Where Temple's bound loses for ¹Σ⁺, ³Σ⁺ and ³Π in two electrons on charges 1, 1/2 and 1/2 (line, R = 2 bohr)

Two electrons move in the continuum around fixed point charges: X(1), X(2) and X(3) lie on a line in that order, with spacing R, where R = 2. In atomic units Ĥ = h₁ + h₂ + 1/r₁₂, with h = −∇²/2 − 1/r_X(1) − (1/2)/r_X(2) − (1/2)/r_X(3). Energies omit the Coulomb energy among the centres, (1/4)/2 + (1/2)/2 + (1/2)/4 = 0.5. The point group is C∞v, of whose rotations about the z axis only multiples of 45° are used to sort the states. In each of the sectors ¹Σ⁺ (totally symmetric), ³Σ⁺ and ³Π (transforming like x), the levels are E₀ ≤ E₁ ≤ …, with each multiplet counted once. How is a trial function's residual spread over kinetic energy, and what does weighting it gain?

Bounds are rounded outwards (lower ones and ρ down, upper ones up), and gaps and percentages come from the printed numbers. Gaps, w and w·m are rounded up, and shares of ‖r‖² down.

Certified lower bounds on the levels of h include −0.9054 (1σ), −0.5818 (2σ), −0.3800 (1π), −0.3276 (3σ), −0.2718 (4σ), −0.2267 (2π) and −0.1857 (3π). Their sums bound the levels of Ĥ, as the repulsion is positive. Bazley's projection, 1/r₁₂ ≥ (Q r₁₂ Q)⁻¹ with Q spanned by the pairs of 37 orbitals, restores part of it:

sector | some low configurations without repulsion | Bazley's E₀ ≥ | Bazley's E₁ ≥
¹Σ⁺ | (1σ)² −1.8108, 1σ 2σ −1.4872, 1σ 3σ −1.2330 | −1.3308 | −1.1051
³Σ⁺ | 1σ 2σ −1.4872, 1σ 3σ −1.2330, 1σ 4σ −1.1772 | −1.1996 | −1.0210
³Π | 1σ 1π −1.2854, 1σ 2π −1.1321, 1σ 3π −1.0911 | −1.0314 | −1.0014

For a normalized ψ of K symmetrized correlated Gaussians, λ = ⟨Ĥ⟩ is an upper bound and r = (Ĥ − λ)ψ is the residual. If λ < ρ ≤ E₁, then (Ĥ − E₀)(Ĥ − ρ) ≥ 0, which gives Temple's E₀ ≥ λ − ‖r‖²/(ρ − λ). Even with half its kinetic energy, h is certified to stay above −1.45. So with T the electrons' kinetic energy and any s > 0, Ĥ + c ≥ (T + s)/2 for c = 2.9 + s/2. Dividing the product by Ĥ + c discounts the residual's short wavelengths, and gives the weighted bound E₀ ≥ λ − μ(ρ + c)/(ρ − λ) for a certified μ ≥ 2⟨r|(T + s)⁻¹|r⟩. Both norms are rounded up far enough to cover the rounding of λ.

Both norms come from m(t) = ⟨r|exp(−tT)|r⟩, in which kinetic energies above about 1/t are damped: ‖r‖² = m(0), and μ must be at least 2∫exp(−st)m(t)dt over t > 0. That integrand is convex, so trapezoids overestimate it, and any μ ≥ Σ w·m will do. The weight w is exp(−st) times the lengths of the intervals beside t, with 2/s for the unbounded one. Each sector's first table has m for several bases, and that sum for the largest, all rounded up. Its second compares some smaller bases' gaps with their error, estimated by the height δ of their λ above the best one.

¹Σ⁺ has ρ = −1.106, s = 1 and c = 3.4:

t | m, K = 16 | m, K = 64 | m, K = 256 | w | w·m
0 | 0.127 | 0.0288 | 0.00447 | 2.00×10⁻⁵ | 8.94×10⁻⁸
2×10⁻⁵ | not computed | not computed | 0.000306 | 0.000100 | 3.06×10⁻⁸
0.0001 | not computed | not computed | 9.30×10⁻⁵ | 0.000480 | 4.47×10⁻⁸
0.0005 | not computed | 0.00408 | 3.23×10⁻⁵ | 0.00190 | 6.14×10⁻⁸
0.002 | 0.0418 | 0.00159 | 1.39×10⁻⁵ | 0.00949 | 1.32×10⁻⁷
0.01 | 0.0204 | 0.000455 | 4.92×10⁻⁶ | 0.0476 | 2.35×10⁻⁷
0.05 | 0.00694 | 0.000121 | 1.46×10⁻⁶ | 0.181 | 2.65×10⁻⁷
0.2 | 0.00162 | 2.96×10⁻⁵ | 3.18×10⁻⁷ | 0.778 | 2.48×10⁻⁷
1 | 0.000182 | 3.17×10⁻⁶ | 2.28×10⁻⁸ | 1.04 | 2.38×10⁻⁸

The sum is at most 1.13×10⁻⁶. With μ = 1.13×10⁻⁶ and λ = −1.3179403 the gap is 1.13×10⁻⁶·2.294/0.2119403 ≤ 0.0000123, against Temple's 0.00447/0.2119403 ≤ 0.0211. So E₀ ∈ [−1.3179526, −1.3179403].

K | λ | δ | ‖r‖² | μ | Temple gap/δ | weighted gap/δ
1 | −1.205 | 0.113 | 0.443 | 0.161 | 40 | 33
2 | −1.260 | 0.0579 | 0.418 | 0.0825 | 47 | 21
4 | −1.290 | 0.0279 | 0.371 | 0.0518 | 72 | 23
16 | −1.3158 | 0.00214 | 0.127 | 0.00434 | 283 | 22
32 | −1.31758 | 0.000360 | 0.0756 | 0.000838 | 993 | 25

³Σ⁺ has ρ = −1.021, s = 1 and c = 3.4:

t | m, K = 16 | m, K = 64 | m, K = 256 | w | w·m
0 | 0.145 | 0.0301 | 0.00430 | 2.00×10⁻⁵ | 8.60×10⁻⁸
2×10⁻⁵ | not computed | not computed | 0.000278 | 0.000100 | 2.78×10⁻⁸
0.0001 | not computed | not computed | 9.06×10⁻⁵ | 0.000480 | 4.35×10⁻⁸
0.0005 | not computed | 0.00421 | 3.70×10⁻⁵ | 0.00190 | 7.03×10⁻⁸
0.002 | 0.0515 | 0.00163 | 1.80×10⁻⁵ | 0.00949 | 1.71×10⁻⁷
0.01 | 0.0215 | 0.000382 | 7.74×10⁻⁶ | 0.0476 | 3.69×10⁻⁷
0.05 | 0.00726 | 0.000113 | 2.46×10⁻⁶ | 0.181 | 4.46×10⁻⁷
0.2 | 0.00170 | 3.00×10⁻⁵ | 5.56×10⁻⁷ | 0.778 | 4.33×10⁻⁷
1 | 0.000195 | 2.87×10⁻⁶ | 4.51×10⁻⁸ | 1.04 | 4.70×10⁻⁸

The sum is at most 1.70×10⁻⁶. With μ = 1.70×10⁻⁶ and λ = −1.1965014 the gap is 1.70×10⁻⁶·2.379/0.1755014 ≤ 0.0000231, against Temple's 0.00430/0.1755014 ≤ 0.0246. So E₀ ∈ [−1.1965245, −1.1965014].

K | λ | δ | ‖r‖² | μ | Temple gap/δ | weighted gap/δ
1 | −1.088 | 0.109 | 0.410 | 0.143 | 56 | 47
2 | −1.147 | 0.0495 | 0.385 | 0.0634 | 62 | 24
4 | −1.171 | 0.0255 | 0.356 | 0.0430 | 93 | 27
16 | −1.1941 | 0.00240 | 0.145 | 0.00466 | 349 | 27

³Π has ρ = −1.002, s = 1 and c = 3.4 (its Gaussians also reach ³Φ, which Bazley's bound puts above −1.0014):

t | m, K = 16 | m, K = 64 | m, K = 256 | w | w·m
0 | 0.0856 | 0.0201 | 0.00656 | 2.00×10⁻⁵ | 1.32×10⁻⁷
2×10⁻⁵ | not computed | not computed | 0.000801 | 0.000100 | 8.01×10⁻⁸
0.0001 | not computed | not computed | 0.000208 | 0.000480 | 9.99×10⁻⁸
0.0005 | not computed | 0.00187 | 6.85×10⁻⁵ | 0.00190 | 1.31×10⁻⁷
0.002 | 0.0211 | 0.000804 | 2.85×10⁻⁵ | 0.00949 | 2.71×10⁻⁷
0.01 | 0.00701 | 0.000291 | 1.08×10⁻⁵ | 0.0476 | 5.15×10⁻⁷
0.05 | 0.00244 | 9.52×10⁻⁵ | 4.29×10⁻⁶ | 0.181 | 7.77×10⁻⁷
0.2 | 0.000860 | 2.74×10⁻⁵ | 1.44×10⁻⁶ | 0.778 | 1.13×10⁻⁶
1 | 0.000132 | 3.91×10⁻⁶ | 2.10×10⁻⁷ | 1.04 | 2.19×10⁻⁷

The sum is at most 3.36×10⁻⁶. With μ = 3.36×10⁻⁶ and λ = −1.029280 the gap is 3.36×10⁻⁶·2.398/0.027280 ≤ 0.000296, against Temple's 0.00656/0.027280 ≤ 0.241. So E₀ ∈ [−1.029576, −1.029280].

K | λ | δ | ‖r‖² | μ | Temple gap/δ | weighted gap/δ
4 | −1.013 | 0.0163 | 0.204 | 0.0169 | 1138 | 226
8 | −1.0244 | 0.00488 | 0.139 | 0.00733 | 1272 | 161
16 | −1.0281 | 0.00118 | 0.0856 | 0.00196 | 2779 | 153

At most 2.72 m(t) of ‖r‖² can lie at kinetic energies T < 1/t, so the rest lies higher. That share is shown for the largest basis, using a lower bound on its ‖r‖². The table also gives the factors by which the error and the two norms fall as K grows, and the enclosure's width relative to the ionization energy (the ion's ground energy, from a separate trial function, less this level's upper bound: −0.905 + 1.317 = 0.412 for ¹Σ⁺, −0.905 + 1.196 = 0.291 for ³Σ⁺, −0.905 + 1.029 = 0.124 for ³Π).

sector | share of ‖r‖² | K | δ falls by | μ by | ‖r‖² by | width | seconds for the largest basis
¹Σ⁺ | 1 − 2.72·0.000306/0.00446 ≥ 81% at T > 50000 | 4 → 32 | 78 | 62 | 4.9 | 0.0030% | 47
³Σ⁺ | 1 − 2.72·0.000278/0.00429 ≥ 82% at T > 50000 | 2 → 16 | 21 | 14 | 2.7 | 0.0079% | 38
³Π | 1 − 2.72·0.000208/0.00655 ≥ 91% at T > 10000 | 4 → 16 | 14 | 8.6 | 2.4 | 0.24% | 72